Boundary terms in a cluster bound for the t–J model on a branched chain with six sites per cell at n = 2/3

Spin-½ electrons move on an infinite one-dimensional lattice with sites A, B, C, D, E and F in each cell, and the operators c are projected so that no site is doubly occupied. Each cell's bonds, with the far end's cell offset in brackets, are of four types:
  α: A–E, B–D
  β: A–F, B–C
  γ: C–F
  δ: B–A(1)
Coordination numbers are 3 for A and B, 2 for C and F, and 1 for D and E.

  H = Σ_bonds [−t T_ij + J(S_i·S_j − (1/4) n_i n_j)],

with T_ij = Σ_σ (c†_iσ c_jσ + h.c.), n_i = n_i↑ + n_i↓ and S_i the spin at i. Here t = 1 and J = 1. There are n = 2/3 electrons per site, or 4 per cell, and e is the ground-state energy per site.

Take the cluster A0 B0 C0 D0 F0 A1, with sites numbered 1 to 6 in that order. Sites are named by position, so B1 is site B of cell 1. Which equalities between the means of equivalent operators raise its lower bound on e most, starting from equal weights?

Bounds are rounded outwards (lower ones down, upper ones up). Gaps and percentages come from the printed numbers.

Averaging a ground state over the lattice's symmetries keeps its energy and gives equivalent terms equal means. The equivalent sites are A ~ B, C ~ F and D ~ E. So if a cluster operator h has the same total coefficient, for each type of term, as one cell of H − μ Σ n_i, then 6e − 4μ = ⟨h⟩, which is at least the lowest level λ of h over all sectors of particle number and Sᶻ. Each bound has its own best μ, and a cluster's means refer to a mixture of the lowest states of h with the right density. The cluster has the bonds α 24, β 15 23, γ 35, δ 26. Equal weights give
  h = −2 T_24 − (T_15 + T_23 + T_26 + T_35) + 2 S_2·S_4 − 0.5 n_2 n_4 + (S_1·S_5 + S_2·S_3 + S_2·S_6 + S_3·S_5) − 0.25(n_1 n_5 + n_2 n_3 + n_2 n_6 + n_3 n_5) − μ[(2/3)(n_1 + n_2 + n_6) + (n_3 + n_5) + 2 n_4],
and e ≥ −0.8841 at μ ≈ 0.002. The largest sector has 90 states. Some of the means that should agree are (uncertified)
  T_15 0.642, T_23 0.308;
  S_1·S_5 −0.264, S_2·S_3 −0.071;
  n_1 n_5 0.357, n_2 n_3 0.441;
  n_1 0.674, n_2 0.671, n_6 0.632.

Upper bounds come from trial states. Uncorrelated sites, filled at random, have energy −1/9. A Fermi sea with one fixed spin direction on each site in a quadrupled cell (a net spin of 0.04 per site, densities that differ by up to 0.68 on equivalent sites) gives e ≤ −0.5619. Matrix-product states of bond dimension 16 and 40 give e ≤ −0.7900 and −0.7907. A gap is the distance from a lower bound to −0.7907, relative to the energy −1/9 + 0.7907 ≈ 0.6796 gained over the uncorrelated sites.

If operators O₁ and O₂ are equivalent in the lattice, a multiple of O₁ − O₂ may be added to h, and the best one forces ⟨O₁⟩ = ⟨O₂⟩. We write S_ij = ½ c†_i σ c_j + h.c. (σ being the Pauli matrices). For the five types of operator whose means disagree most, among simple ones on up to three orbitals, imposing just the most violated relation gives
  n_5 T_13 − n_3 T_25, with mean 0.612: e ≥ −0.8416;
  T_13 − T_25, with mean 0.562: e ≥ −0.8458;
  S_2·S_35 − S_1·S_35, with mean 0.406: e ≥ −0.8429;
  n_2 T_13 − n_1 T_25, with mean 0.393: e ≥ −0.8551;
  S_5·S_23 − S_3·S_15, with mean 0.387: e ≥ −0.8519.
Each step below makes such trials and keeps the best, reoptimizing all coefficients. An arrow is a translation, and ~ another symmetry.
step | O₁ | O₂ | their sites | ⟨O₁⟩, ⟨O₂⟩ before | both after | lower bound | its rise as a share of the starting gap
1 | n_5 T_13 | n_3 T_25 | F0 A0 C0 ~ C0 B0 F0 | 0.597, −0.015 | 0.158 | −0.8416 | 46%
2 | n_3 T_15 | n_5 T_23 | C0 A0 F0 ~ F0 B0 C0 | 0.757, 0.207 | 0.352 | −0.8362 | 5.8%
3 | S_2·S_3 | S_1·S_5 | B0 C0 ~ A0 F0 | −0.117, −0.314 | −0.165 | −0.8222 | 15%
4 | S_2·S_35 | S_1·S_35 | B0 C0 F0 ~ A0 C0 F0 | −0.123, −0.172 | −0.126 | −0.8211 | 1.2%
5 | n_5 | n_3 | F0 ~ C0 | 0.727, 0.690 | 0.718 | −0.8205 | 0.6%
6 | T_15 | T_23 | A0 F0 ~ B0 C0 | 0.513, 0.464 | 0.481 | −0.8201 | 0.4%
7 | n_1 n_5 | n_2 n_3 | A0 F0 ~ B0 C0 | 0.458, 0.416 | 0.420 | −0.8190 | 1.2%
8 | S_5·S_12 | S_3·S_12 | F0 A0 B0 ~ C0 A0 B0 | −0.042, −0.061 | −0.051 | −0.8187 | 0.3%
9 | n_1 T_35 | n_2 T_35 | A0 C0 F0 ~ B0 C0 F0 | 0.397, 0.381 | 0.374 | −0.8186 | 0.1%
10 | S_5·S_23 | S_3·S_15 | F0 B0 C0 ~ C0 A0 F0 | −0.169, −0.174 | −0.170 | −0.8185 | 0.1%
11 | n_1 T_25 | n_2 T_13 | A0 B0 F0 ~ B0 A0 C0 | 0.162, 0.159 | 0.160 | −0.8185 | 0%

At step 3 the largest mismatch, 0.307 between n_1 and n_6, would have gained 0.0032, against 0.0140 for the one kept. Steps 1, 2, 4, 8, 9, 10 and 11 bring in operators that h did not contain. Rounded to three decimals, the final certificate, at μ = 0.034, adds to h
  0.212(n_5 T_13 − n_3 T_25) − 0.007(n_3 T_15 − n_5 T_23) + 0.523(S_2·S_3 − S_1·S_5) + 0.258(S_2·S_35 − S_1·S_35) + 0.058(n_5 − n_3) + 0.68(T_15 − T_23) + 0.207(n_1 n_5 − n_2 n_3) + 0.187(S_5·S_12 − S_3·S_12) + 0.091(n_1 T_35 − n_2 T_35) + 0.083(S_5·S_23 − S_3·S_15) + 0.05(n_1 T_25 − n_2 T_13).
With 0, 1, 2, … electrons the lowest levels are about 0.00, −2.91, −4.65, −5.046, −5.047, −5.047, −4.34. The proved minimum gives e ≥ [−5.0474 + 0.034 × 4]/6 ≥ −0.8186. A separate certificate, not shown, has less rounded coefficients, and its own minimum over all particle numbers gives −0.8185.

Optimizing the weights of H's terms imposes 6 relations and gives −0.8252. Whole families add to that:
family | more relations | lower bound | share of that gap closed
+ S_k·S_ij | 6 | −0.8186 | 19%
+ n_k T_ij | 6 | −0.8196 | 16%
+ n_k S_i·S_j | 6 | −0.8203 | 14%
+ T_ij | 1 | −0.8207 | 13%
+ S_i·S_j | 1 | −0.8215 | 11%
+ n_k n_i n_j | 2 | −0.8245 | 2.0%
+ n_i n_j | 1 | −0.8249 | 0.9%
+ the families on up to two orbitals together | 3 | −0.8194 | 17%
+ the families on up to three orbitals together | 23 | −0.8183 | 20%
The single families' largest mismatches at the optimized weights are S_5·S_23 −0.145 against S_3·S_15 −0.244; n_5 T_13 0.291 against n_3 T_25 0.095; n_1 S_2·S_5 −0.008 against n_2 S_1·S_3 −0.061; T_13 0.331 against T_25 0.160; S_2·S_5 −0.0003 against S_1·S_3 −0.085; n_2 n_3 n_5 0.251 against n_1 n_3 n_5 0.231; n_2 n_5 0.462 against n_1 n_3 0.445.
The last row took 0.3 s from a warm start, and the eleven chosen relations reach 99.7% of its gain over their starting point.

The gap 0.0276 of the best bound splits among the terms of H by the difference of their uncertified means:
term | coefficient per site | mean in the bound | in the best trial state | part of the gap
T_ij on α bonds | −1/3 | 0.63526 | 0.61743 | 0.0059
S_i·S_j on α bonds | 1/3 | −0.21582 | −0.22214 | −0.0021
n_i n_j on α bonds | −1/12 | 0.32247 | 0.34965 | −0.0023
T_ij on β bonds | −1/3 | 0.48721 | 0.53433 | −0.0157
S_i·S_j on β bonds | 1/3 | −0.17288 | −0.20254 | −0.0099
n_i n_j on β bonds | −1/12 | 0.42348 | 0.39135 | 0.0027
T_ij on γ bonds | −1/6 | 0.48526 | 0.47470 | 0.0018
S_i·S_j on γ bonds | 1/6 | −0.24129 | −0.15591 | 0.0142
n_i n_j on γ bonds | −1/24 | 0.45479 | 0.40523 | 0.0021
T_ij on δ bonds | −1/6 | 0.45306 | 0.30738 | 0.0243
S_i·S_j on δ bonds | 1/6 | −0.12107 | −0.07147 | 0.0083
n_i n_j on δ bonds | −1/24 | 0.40019 | 0.44207 | −0.0017

Result: −0.8183 ≤ e ≤ −0.7907, a gap of 4.1%. The lower bound comes from adding the families on up to three orbitals together, by a separate certificate that is not shown. The best mean-field energy found, −0.5619, is too high by 0.2288 to 0.2564.